A lower bound from overlapping impurity models for a C₁₂H₁₂ hydrocarbon with one square in the Hubbard model

The molecule is C₁₂H₁₂, with the SMILES C=CC=C1C(=C)C(=CC=C)C1=C. Its 12 carbons, numbered in that order, have one π orbital each, and the 12 bonds are 1–2–3–4–5–6, 7–8–9–10, 11–12, 4–11, 5–7 and 7–11. The Hamiltonian is H = −t Σ hᵢⱼ + U Σ nᵢ↑nᵢ↓, where hᵢⱼ = Σσ (c†ᵢσ cⱼσ + h.c.) hops along a bond. Here t = 1 and U = 4, so energies are in units of t.

We bound E₀, the lowest energy of this finite lattice model with 12 π electrons, by writing H as small impurity models plus free electrons.

Bounds are rounded outwards (lower ones down, upper ones up). Gaps and their percentages come from the printed numbers.

The Hückel levels are ±2.458, ±1.618, ±1.368, ±1, ±0.618 and ±0.297, so 12 free electrons close a shell below a gap of 0.594. The best determinant found, which breaks spin symmetry with |n↑ − n↓| up to 0.88, gives −5.452 and a Lanczos vector of spin 0 over 853,776 determinants gives E₀ ≤ −6.730. The difference, 1.278, serves as the correlation energy.

Let P be the spin-summed density matrix of free electrons at a temperature τ. For τ = 1, the best of seven tried for single atoms, the chemical potential is 0.00 and the occupations, each rounded from its full value, are 1.84, 1.67, 1.59, 1.46, 1.30, 1.15, 0.85, 0.70, 0.54, 0.41, 0.33 and 0.16. In P, atom i is tied to just one other orbital, its bath fᵢ ∝ Σ Pᵢⱼcⱼ over j ≠ i. Since 4n↑n↓ = 2(n − 1)² + 2(n − 1), we take from H, for each atom, the two-orbital piece 2(nᵢ − 1)² − vΣσ(c†ᵢσfᵢσ + h.c.), with fᵢ normalized. What remains has no interaction, and the lowest energies of all the parts add up to a lower bound, although the fᵢ overlap. A piece's lowest energy is 1 − √(1 + 4v²). Below, fᵢ is row i of 100P, rounded and without its smallest entries, for the first of the equivalent atoms; v is tuned; and the slack is the piece's mean in the symmetry-averaged trial state less its bound.

atoms | fᵢ ∝ | v | energy ≥ | slack
1, 10 | 43c₂ − 3c₄ | 0.43 | −0.3190 | 0.048
2, 9 | 43c₁ + 40c₃ − 2c₅ − 2c₁₁ | 0.7 | −0.7205 | 0.104
3, 8 | 40c₂ + 39c₄ − 4c₇ − 2c₆ − 2c₁₂ | 0.61 | −0.5775 | 0.141
4, 7 | 39c₃ + 34c₅ + 34c₁₁ − 4c₈ − 3c₁ | 0.64 | −0.6244 | 0.168
5, 11 | 41c₆ + 34c₄ + 34c₇ − 5c₁₂ − 2c₂ − 2c₉ | 0.72 | −0.7532 | 0.148
6, 12 | 41c₅ − 5c₁₁ − 2c₃ − 2c₈ | 0.43 | −0.3190 | 0.063

The 12 pieces add up to at least −6.6272. H's one-body matrix less theirs has eigenvalues e = ±0.6474, ±0.1517, ±0.0677, ±0.0008, ±0.0004 and ±0.0002, and the remainder is Σ e(n − 1) over those orbitals. With 12 electrons Σ e(n − 1) is at least −1.737, so E₀ ≥ −1.737 − 6.6272 = −8.3642. The 12 pieces' slacks add up to 1.344, which is 82% of the 1.6342 between this and the upper bound. The pieces take so much hopping that the gap at the Fermi level shrinks from 0.594 to almost nothing in the remainder.

With P unrounded, τ sets how far the baths reach. A piece can also be a bond with its baths (orthogonalized to it and each other), any one-body terms and tuned shares of U. Each bound is found and verified in about 0.09 s for atoms and 0.4 s for bonds, and gaps are shares of the correlation energy.

τ | neighbours' share of Σ Pᵢⱼ², i ≠ j | E₀ ≥ from 12 atoms | gap | E₀ ≥ from 12 bonds | gap
0.1 | 85% | −9.653 | 229% | −7.677 | 74%
0.2 | 89% | −9.250 | 197% | −7.686 | 75%
0.3 | 93% | −8.896 | 169% | −7.630 | 70%
0.5 | 96% | −8.517 | 140% | −7.450 | 56%
0.7 | 98% | −8.386 | 130% | −7.301 | 45%
1 | 99% | −8.364 | 128% | −7.186 | 36%
2 | 99.9% | −8.474 | 136% | −7.246 | 40%

At τ = 1, the 16 connected triples with their baths (up to six orbitals, 16 s) give E₀ ≥ −6.969, a gap of 19%. Without baths, the bounds and gaps are −14.719 (625%) for atoms, −11.180 (348%) for bonds, −8.649 (150%) for triples and −7.479 (59%) for connected sets of four. At best, −6.969 ≤ E₀ ≤ −6.730. At other U, the best of those temperatures give:

U | best determinant | E₀ ≤ | τ | E₀ ≥ from atoms | gap | τ | E₀ ≥ from bonds | gap
0.5 | −13.218 | −13.284 | 0.2 | −13.450 | 252% | 0.1 | −13.316 | 48%
1 | −11.718 | −11.984 | 0.3 | −12.434 | 169% | 0.1 | −12.089 | 39%
2 | −8.880 | −9.774 | 0.5 | −10.784 | 113% | 0.7 | −10.066 | 33%
8 | −2.924 | −3.875 | 2 | −5.412 | 162% | 2 | −4.251 | 40%